Partition function of an Ising spin glass on a prism over a 9-gon

Spins σ = ±1 on sites a to r have H = −ΣJσσ′ over 27 bonds.
J = 1: bk, dm, en, fg, gh, gp, ir, mn, no, op, qr
J = −1: ab, ai, aj, bc, cd, cl, de, ef, fo, hi, hq, jk, jr, kl, lm, pq
Bound ln Z at kT = 1.

Bounds are rounded outwards (lower ones down, upper ones up), and the gaps between them come from the printed numbers.

As a trial state, keep only the tree ab, ai, bc, bk, cd, ef, en, gh, hi, hq, jr, lm, mn, no, op, pq, qr. Correlations multiply along it, with t = tanh(1) = 0.7616, so the other bonds' J⟨σσ⟩ are: aj via ihqr, −t⁵; cl via baihqponm, t¹⁰; de via cbaihqpon, t¹⁰; dm via cbaihqpon, −t¹⁰; fg via enopqh, −t⁷; fo via en, t³; gp via hq, t³; ir via hq, t³; jk via rqhiab, t⁷; kl via baihqponm, −t¹⁰. Gibbs–Bogoliubov adds (3t³ − t⁵)/T to 18 ln 2 + 17 ln cosh(1), so ln Z ≥ 20.919. Retuning the tree's correlations gives 21.432, with op moving most, to 0.36.

If a random tree contains each bond with probability ρ, then H is the mean of tree models with couplings J/ρ, and convexity bounds ln Z from above. With the two trees
ai, aj, bk, cd, cl, de, dm, fo, gh, gp, hi, ir, kl, mn, no, op, pq
ab, aj, bc, cd, cl, ef, en, fg, fo, gp, hi, hq, jk, jr, lm, pq, qr
equally likely, ln Z ≤ 18 ln 2 + 10 ln cosh(2) + 7 ln cosh(1) ≤ 28.764. Over all 632,025 spanning trees, ρ is the effective resistance: 153/265 on aj, bk, cl, dm, en, fo, gp, hq, ir; about 0.66 on ab, ai, bc, cd, de, ef, fg, gh, hi, jk, jr, kl, lm, mn, no, op, pq, qr. The unrounded values give 28.400.

Any n sites can hold Σρ ≤ n − 1, and within that limit the best ρ evens out |J|/ρ. The densest part is the whole graph, with Σ|J| = 27 for 17 tree bonds. So ln Z ≤ 18 ln 2 + 17 ln cosh(27/17) ≤ 28.389, whatever the signs.

Splitting Z by the relative signs of some spins merges them into one, which feels the sum of their fields. Each line bounds one branch's ln Z with its own best ρ, after any constant ΣJσσ′/T among the merged spins.
a = k: field −i − 2j − l; 17 ln 2 + ln cosh(2) + 14 ln cosh(11/7) + ln cosh(1) ≤ 26.4298
a = −k: field −2b − i + l; 17 ln 2 + ln cosh(2) + 14 ln cosh(11/7) + ln cosh(1) ≤ 26.4298
a = k = c: field −b − d − i − 2j − 2l; 16 ln 2 + 2 ln cosh(2) + 12 ln cosh(5/3) + ln cosh(1) ≤ 26.2771
a = k = −c: field b + d − i − 2j; 16 ln 2 + ln cosh(2) + 12 ln cosh(19/12) + 2 ln cosh(1) ≤ 24.4606
a = −k = c: field −3b − d − i; 16 ln 2 + ln cosh(3) + 12 ln cosh(3/2) + 2 ln cosh(1) ≤ 24.5326
a = −k = −c: field −b + d − i + 2l; 16 ln 2 + ln cosh(2) + 12 ln cosh(19/12) + 2 ln cosh(1) ≤ 24.4606
a = k = c = m: field −b − i − 2j − 3l + n; 15 ln 2 + ln cosh(3) + ln cosh(2) + 10 ln cosh(8/5) + 2 ln cosh(1) ≤ 24.368
a = k = c = −m: field −b − 2d − i − 2j − l − n; 15 ln 2 + 2 ln cosh(2) + 10 ln cosh(17/10) + 2 ln cosh(1) ≤ 24.312
a = k = −c = m: field b + 2d − i − 2j − l + n; 15 ln 2 + 2 ln cosh(2) + 10 ln cosh(17/10) + 2 ln cosh(1) ≤ 24.312
a = k = −c = −m: field b − i − 2j + l − n; 15 ln 2 + ln cosh(2) + 10 ln cosh(8/5) + 3 ln cosh(1) ≤ 22.492
a = −k = c = m: field −3b − i − l + n; 15 ln 2 + ln cosh(3) + 10 ln cosh(3/2) + 3 ln cosh(1) ≤ 22.563
a = −k = c = −m: field −3b − 2d − i + l − n; 15 ln 2 + ln cosh(3) + ln cosh(2) + 10 ln cosh(8/5) + 2 ln cosh(1) ≤ 24.368
a = −k = −c = m: field −b + 2d − i + l + n; 15 ln 2 + ln cosh(2) + 10 ln cosh(8/5) + 3 ln cosh(1) ≤ 22.492
a = −k = −c = −m: field −b − i + 3l − n; 15 ln 2 + ln cosh(3) + 10 ln cosh(3/2) + 3 ln cosh(1) ≤ 22.563
The table sums Z over these branches and those of further splits, giving each its own retuned tree for the lower bound. The spins are picked greedily for the upper bound, in an untimed search. Gaps are relative to ln Z − 18 ln 2, which by enumeration is 10.299.
spins merged | ln Z ≥ | ln Z ≤ | gap | time
ak | 21.940 | 27.123 | 50% | 0.2 s
akc | 22.023 | 26.683 | 45% | 0.3 s
akcm | 22.233 | 25.878 | 35% | 0.6 s
akcme | 22.434 | 25.228 | 27% | 1 s
akcmer | 22.645 | 24.512 | 18% | 2 s
akcmerh | 22.701 | 24.478 | 17% | 3 s
akcmerhf | 22.736 | 23.999 | 12% | 4 s

Of nine rings of 4 bonds, abkj, airj, bclk, cdml, denm and fgpo are frustrated. Enumeration gives the levels −19 (×12), −17 (×116), −15 (×534), −13 (×1678), … and ln Z = 22.776. Bethe's choice ρ = 1 gives 24.189, which the bounds already show to be too high. At other temperatures, without branching, ln Z is bounded as follows.
T | tree ≥ | exact | reweighted ≤
4 | 13.01 | 13.30 | 13.79
2 | 14.71 | 15.58 | 17.36
1/2 | 39.65 | 40.66 | 54.73
1/4 | 77.38 | 78.49 | 108.70